Quantum Max Cut on a 2-regular bipartite graph with 4 vertices and 4 edges

On 4 qubits, hᵢⱼ = (1 − SWAPᵢⱼ)/2 projects on a singlet. Bound the top eigenvalue λ of Σ hᵢⱼ over the 4 edges 1–2, 1–4, 2–3, 3–4.

Bounds are rounded outwards (lower ones down, upper ones up). Percentages come from the printed bounds, and the share of λ that the matching achieves is rounded down.

Any state's score bounds λ from below. A maximum cut, {1,3} | {2,4}, takes every edge, and scores 4/2 as a product state. Singlets on the matching 1–4, 2–3 leave 1/4 on the other edges, and score 2 + 2/4 = 2.5.

From above, a star of d edges has Σh ≤ (d+1)/2, so the positive parts of 2⟨h⟩ − 1 form a fractional matching. Its dual, yᵢ + yⱼ ≥ 1 with y = 1 on {2,4} (0 elsewhere), gives λ ≤ (4 + 2)/2 = 3.

Squares of Hermitian operators are nonnegative, and expand by h² = h and {hᵢⱼ, hᵢₖ} = (hᵢⱼ + hᵢₖ − hⱼₖ)/2. Images are under the 8 symmetries generated by (2 4) and (1 2)(3 4).
  (3 − 2(h₁₂ + h₁₄))² = 9 − 6(h₁₂ + h₁₄) − 2h₂₄, weight 1, 4 images
The weighted sum is ≥ 0, with constant 4×9 = 36. Dropping non-edges, each coefficient of −h should reach 12:
  1–2, 1–4, 2–3, 3–4: 2×6 = 12
So λ ≤ 36/12 = 3.

An eigenstate of total spin 0 attains this, so λ = 3 exactly. At level k of a hierarchy, a semidefinite program finds the best sum of squares of degree-k polynomials in Paulis or swaps:
  Pauli level 1 (2 moments): λ ≤ 4.0001, 33% off
  swap level 1 (4 moments): λ ≤ 3.00001, <0.001% off

Total spin 2 scores 0. For each lower total spin S, the top eigenvalue, and its bound from swap level 1 with ⟨hS²⟩ = S(S+1)⟨h⟩ imposed:
  S = 1, irrep [3,1], dimension 4 − 1 = 3: 2; bound 2.001
  S = 0, irrep [2,2], dimension 6 − 4 = 2: 3; bound 3.001
Only S = 0 has a bound reaching λ.

By the printed squares alone, the matching achieves 2.5/3 ≥ 83.3% of λ.